Electron capture from Li²⁺ (n = 2) into Cl¹⁶⁺ (n = 8)

An electron in ℝ³ has H = −½Δ − 17/r_A − 3/r_B in atomic units, with A and B fixed R apart. In ξ = (r_A+r_B)/R and η = (r_B−r_A)/R, the level 8iσ of ClLi¹⁹⁺ has axial angular momentum m = 0, one node in ξ and 6 nodes in η, and 9kσ has one more in η (the names are those of the united atom). How close do their energies E come for 8 ≤ R ≤ 12?

Bounds are rounded outwards (lower ones down, upper ones up). Percentages and the tables' bounds on the gap come from the printed numbers.

A's n = 8 parabolic state with n₁ = 1, n₂ = 6 has E ≈ −289/128 − 3/R − 180/(17R²) − 28.90/R³, and B's n = 2 state with n₂ = 0 has E ≈ −9/8 − 17/R + 17/R² − 34/(3R³). To order 1/R these uncertified curves meet at 14/(145/128) = 12.4, and with all their terms at 9.68. Their combinations have 6 + 0 = 6 or 7 nodes in η.

With E = −2p²/R², 2r_Ar_B(H−E) is the sum of X = −∂(ξ²−1)∂ + p²(ξ²−1) − 20Rξ on ξ > 1 and Y = −∂(1−η²)∂ + p²(1−η²) − 14Rη on |η| < 1. Both levels use X's second eigenvalue α, with Y's seventh or eighth β. Those never coincide, so 8iσ and 9kσ can't cross. As α + β grows with p and vanishes at a level, the level is above a trial energy exactly when α + β > 0 there. On Laguerre and Legendre series, X and Y are diagonal plus a sum of squares. Dropping the squares beyond a cut gives exact floors under α and β, and zeroing the coefficients beyond it gives ceilings.
At R = 9.81 and p = 11.43, 8iσ has α ≤ −151.2 and β ≤ 150.9, so α + β ≤ −0.3, and 9kσ has α ≥ −151.3 and β ≥ 151.5, so α + β ≥ 0.2. In Y, 130.6(1−η²) − 137.3η crests at η = −0.53 with the value 166.7, 15.9 above 8iσ's β ≈ 150.8, so the electron has to tunnel from B to A.

At 9.81, cuts at N Laguerre and L Legendre terms give:
N | L | 8iσ | 9kσ | apart by at least | time
3 | 13 | [−6.13, −2.69] | [−4.20, −2.38] | overlap | 20 ms
3 | 15 | [−3.78, −2.70] | [−3.45, −2.54] | overlap | 20 ms
3 | 17 | [−2.91, −2.70] | [−2.90, −2.66] | overlap | 20 ms
4 | 19 | [−2.748, −2.721] | [−2.717, −2.702] | 0.004 | 20 ms
4 | 21 | [−2.7291, −2.7246] | [−2.7107, −2.7055] | 0.0139 | 20 ms
5 | 24 | [−2.7253, −2.7251] | [−2.7062, −2.7061] | 0.0189 | 20 ms

From 8 to 12 the two trade places. The last column has each one's probability (uncertified) of being on B's side of the crest in Y's potential.
R | 8iσ | 9kσ | gap ≤ | on B
8 | [−3.06, −3.05] | [−2.88, −2.87] | 0.19 | 0.90, 0.12
9.5 | [−2.768, −2.767] | [−2.735, −2.734] | 0.034 | 0.81, 0.19
9.7 | [−2.739, −2.738] | [−2.718, −2.717] | 0.022 | 0.60, 0.39
9.81 | [−2.72517, −2.72516] | [−2.70612, −2.70611] | 0.0191 | 0.39, 0.61
9.95 | [−2.712, −2.711] | [−2.690, −2.689] | 0.023 | 0.15, 0.84
10.2 | [−2.693, −2.692] | [−2.656, −2.655] | 0.038 | 0.03, 0.97
12 | [−2.61, −2.60] | [−2.44, −2.43] | 0.18 | <0.01, >0.99

A table says nothing between its rows, but the product RE falls as R grows, by the virial theorem. So on a stretch [x, y] the gap is at least (y × 9kσ's floor at y − x × 8iσ's ceiling at x)/y. For instance,
on [11.32, 12], (11.32×2.63 − 12×2.44)/12 ≥ 0.0409;
on [10.86, 11.32], (10.86×2.65 − 11.32×2.52)/11.32 ≥ 0.0223;
on [10.55, 10.86], (10.55×2.671 − 10.86×2.57)/10.86 ≥ 0.0247;
on [9.849, 9.894], (9.849×2.72 − 9.894×2.697)/9.894 ≥ 0.0106;
on [9.807, 9.849], (9.807×2.7254 − 9.849×2.7017)/9.849 ≥ 0.0120;
on [9.764, 9.807], (9.764×2.7305 − 9.807×2.7065)/9.807 ≥ 0.0120;
on [8.41, 8.86], (8.41×2.965 − 8.86×2.789)/8.86 ≥ 0.0254;
on [8, 8.41], (8×3.05 − 8.41×2.84)/8.41 ≥ 0.0613.
21 stretches prove a gap of at least 0.0100, 46 stretches (1.1 s) prove 0.0175, and 90 stretches (2.1 s) prove 0.0187. So the least gap is in [0.0187, 0.0191], which fixes it to 2.1%; its top end is 1.7% of Li²⁺'s n = 2 binding energy.

The slopes of the two series differ by 14/R² − 55.2/R³ − 52.7/R⁴ = 0.0813 at R = 9.81. With that, Landau–Zener theory (no bound) gives even odds of capture in one passage at the radial speed π(0.0191)²/(2 ln 2 × 0.0813) = 0.010.